A correlation in the Ising ferromagnet in a field on a two-dimensional net with coordination 4 and 6

The infinite net has sites A, B and C in each cell (x,y). The bonds are A–B, A–B(−1,0), A–B(−1,−1), A–C, A–C(0,−1), A–C(−1,−1), B–C and their translates, where a bare letter means cell 0. Each site has a spin + or −, and δᵢⱼ is 1 for equal spins and 0 otherwise, while uᵢ is 1 for + and 0 for −. The Boltzmann weight has a factor (3/2)^δᵢⱼ for each bond and (4/3)^uᵢ for each site. Up to a shift of the energy's zero, that is H = −ΣJσᵢσⱼ − hΣσᵢ with βJ = 0.203 and βh = 0.144. Bound ⟨δᵢⱼ⟩ on sites A and C(0,−1), averaged over the lattice's symmetries, in any periodic Gibbs state.

Bounds are rounded outwards (lower ones down, upper ones up), and the gaps between them come from the printed numbers.

Averaging over lattice symmetries keeps a state Gibbs. In a Gibbs state any finite set of free sites has Boltzmann probabilities given its boundary (the Dobrushin–Lanford–Ruelle equations), but the boundary's distribution is unknown. So any quantity's average lies between its least and greatest conditional mean, and terms that average to zero by symmetry may be added to it first. The tables give these conditional means, with one boundary state for each distinct row of means, and in each ⟨X⟩ is the wanted average.

Let site 0 = B be free, with the boundary 1 = A, 2 = A(1,0), 3 = A(1,1), 4 = C. Take X = δ₀₂, Y = (δ₀₁ + δ₀₃)/2 and V = (δ₁₄ + δ₃₄)/2. By symmetry ⟨Y⟩ = ⟨V⟩.
boundary | odds +:− | X | Y | V | X − (1/5)(Y − V) | X + (1/7)(Y − V)
++++ | 27:4 | 27/31 | 27/31 | 1 | 0.897 | 0.853
+++− | 3:1 | 3/4 | 3/4 | 0 | 0.600 | 6/7
++−+ | 3:1 | 3/4 | 1/2 | 1/2 | 0.750 | 0.750
++−− | 4:3 | 4/7 | 1/2 | 1/2 | 0.571 | 0.571
+−++ | 3:1 | 1/4 | 3/4 | 1 | 3/10 | 0.214
+−+− | 4:3 | 3/7 | 4/7 | 0 | 0.314 | 0.510
+−−+ | 4:3 | 3/7 | 1/2 | 1/2 | 0.429 | 0.429
+−−− | 16:27 | 27/43 | 1/2 | 1/2 | 0.628 | 0.628
−+−+ | 4:3 | 4/7 | 3/7 | 0 | 0.486 | 0.633
−+−− | 16:27 | 16/43 | 27/43 | 1 | 0.447 | 0.319
−−−+ | 16:27 | 27/43 | 27/43 | 0 | 0.502 | 0.718
−−−− | 64:243 | 243/307 | 243/307 | 1 | 0.833 | 0.762
X − (1/5)(Y − V) is least at +−++, so ⟨X⟩ ≥ 3/10. X + (1/7)(Y − V) is greatest at +++−, so ⟨X⟩ ≤ 6/7.

Let sites 0 = B and 1 = C be free, with the boundary 2 = A, 3 = A(1,0), 4 = A(1,1), 5 = A(0,1). Take X = (δ₀₃ + δ₁₅)/2, Y = (u₂ + u₄)/2 and V = (u₃ + u₅)/2. By symmetry ⟨Y⟩ = ⟨V⟩.
boundary | odds ++:+−:−+:−− | X | Y | V | X + (1/12)(Y − V) | X + (1/2)(Y − V)
++++ | 81:12:12:4 | 93/109 | 1 | 1 | 0.853 | 93/109
+++− | 27:9:4:3 | 24/43 | 1 | 1/2 | 0.600 | 0.808
++−+ | 12:4:4:3 | 16/23 | 1/2 | 1 | 0.654 | 0.446
++−− | 48:36:16:27 | 147/254 | 1/2 | 1/2 | 0.579 | 0.579
+−+− | 12:4:4:3 | 7/23 | 1 | 0 | 0.388 | 0.804
+−−− | 64:48:48:81 | 129/241 | 1/2 | 0 | 0.577 | 0.785
−+−+ | 64:48:48:81 | 112/241 | 0 | 1 | 1103/2892 | −0.035
−+−− | 256:432:192:729 | 0.575 | 0 | 1/2 | 0.533 | 0.325
−−−− | 1024:1728:1728:6561 | 0.751 | 0 | 0 | 0.751 | 0.751
X + (1/12)(Y − V) is least at −+−+, so ⟨X⟩ ≥ 1103/2892. X + (1/2)(Y − V) is greatest at ++++, so ⟨X⟩ ≤ 93/109.

Let sites 0 = B(−1,−1), 1 = C(−1,−1) and 2 = A be free, with the boundary 3 = A(−1,−1), 4 = A(0,−1), 5 = A(−1,0), 6 = B, 7 = B(−1,0), 8 = C, 9 = C(0,−1). Take X = (δ₀₄ + δ₁₅)/2, Y = u₂ and V = (u₃ + u₄ + u₅)/3. By symmetry ⟨Y⟩ = ⟨V⟩.
boundary | X | Y | V | X + (3/16)(Y − V) | X + (2/7)(Y − V)
+++++++ | 901/1073 | 981/1073 | 1 | 0.824 | 6123/7511
++++++− | 109/132 | 109/132 | 1 | 0.793 | 0.776
+++++−− | 516/643 | 436/643 | 1 | 0.742 | 0.711
++++−−− | 0.7718 | 0.4835 | 1 | 0.675 | 0.624
+++−−−− | 0.742 | 0.294 | 1 | 0.610 | 0.540
++−++++ | 0.560 | 0.901 | 2/3 | 0.604 | 0.627
++−+++− | 0.5622 | 516/643 | 2/3 | 0.588 | 0.601
++−++−− | 0.565 | 0.644 | 2/3 | 0.561 | 0.559
++−+−−− | 0.5696 | 0.4452 | 2/3 | 0.528 | 0.506
++−−−−− | 0.5733 | 0.2629 | 2/3 | 0.498 | 0.458
+−−++++ | 87/263 | 0.8855 | 1/3 | 0.4343 | 0.489
+−−+++− | 0.356 | 0.775 | 1/3 | 0.439 | 0.482
+−−++−− | 241/609 | 368/609 | 1/3 | 0.447 | 0.473
+−−+−−− | 0.442 | 0.404 | 1/3 | 0.455 | 0.462
+−−−−−− | 0.482 | 0.232 | 1/3 | 0.463 | 0.453
−++++++ | 176/263 | 0.885 | 2/3 | 0.710 | 0.732
−+++++− | 0.6436 | 0.7746 | 2/3 | 0.664 | 0.674
−++++−− | 368/609 | 368/609 | 2/3 | 0.593 | 0.586
−+++−−− | 0.558 | 0.404 | 2/3 | 0.509 | 0.483
−++−−−− | 0.518 | 0.232 | 2/3 | 0.437 | 0.394
−+−++++ | 0.578 | 0.865 | 1/3 | 0.678 | 0.730
−+−+++− | 0.578 | 0.740 | 1/3 | 0.654 | 0.694
−+−++−− | 0.577 | 0.558 | 1/3 | 0.619 | 0.641
−+−+−−− | 0.576 | 0.360 | 1/3 | 0.581 | 0.584
−+−−−−− | 0.575 | 0.200 | 1/3 | 0.550 | 0.537
−−−++++ | 0.5695 | 0.8414 | 0 | 0.727 | 0.810
−−−+++− | 0.599 | 0.702 | 0 | 0.731 | 0.800
−−−++−− | 0.6405 | 0.5117 | 0 | 0.736 | 0.787
−−−+−−− | 0.682 | 0.318 | 0 | 0.742 | 0.773
−−−−−−− | 0.714 | 0.171 | 0 | 0.746 | 0.763
X + (3/16)(Y − V) is least at +−−++++, so ⟨X⟩ ≥ 0.4343. X + (2/7)(Y − V) is greatest at +++++++, so ⟨X⟩ ≤ 6123/7511.

Using every such identity gives a linear program for the boundary states' probabilities. Each row below adds one set of free sites, which replaces any that it contains. Gaps are relative to |⟨δᵢⱼ⟩ − 1/2|, the distance from random states, which is 0.193 at the last row's midpoint.
region added | unknowns | ⟨δᵢⱼ⟩ ≥ | ⟨δᵢⱼ⟩ ≤ | gap | time
each single site | 36 | 0.606 | 0.818 | 110% | 0.01 s
B, C | 33 | 0.606 | 0.818 | 110% | <0.01 s
B(−1,−1), A | 137 | 0.669 | 0.735 | 34% | 0.03 s
B(−1,0), A | 281 | 0.672 | 0.731 | 31% | 0.09 s
B(−1,−1), C(−1,−1), A | 216 | 0.674 | 0.730 | 29% | 0.05 s
B(−1,0), C(−1,0), A | 216 | 0.676 | 0.719 | 22% | 0.06 s
B(−1,−1), C(0,−1), A, B | 360 | 0.681 | 0.714 | 17% | 0.2 s
B(−1,−1), B(0,−1), C(0,−1), A, B | 216 | 0.683 | 0.703 | 10% | 0.1 s
B(−1,−1), C(−1,−1), B(−1,0), A, B, C | 288 | 0.684 | 0.701 | 8.8% | 0.3 s
B(−1,−1), C(−1,−1), C(0,−1), B(−1,0), A, B, C | 228 | 0.684 | 0.701 | 8.8% | 0.2 s

In row 8, the range is [0.464, 0.799] from one region and its own symmetries alone, [0.607, 0.756] with identities between single sites and [0.679, 0.706] with those between pairs. With the weight (3/2)^(δᵢⱼ) changed to w^(δᵢⱼ), row 8 gives [0.550, 0.553] at w = 8/7, [0.582, 0.590] at w = 5/4, [0.892, 0.911] at w = 2 and [0.623, 0.989] at w = 3.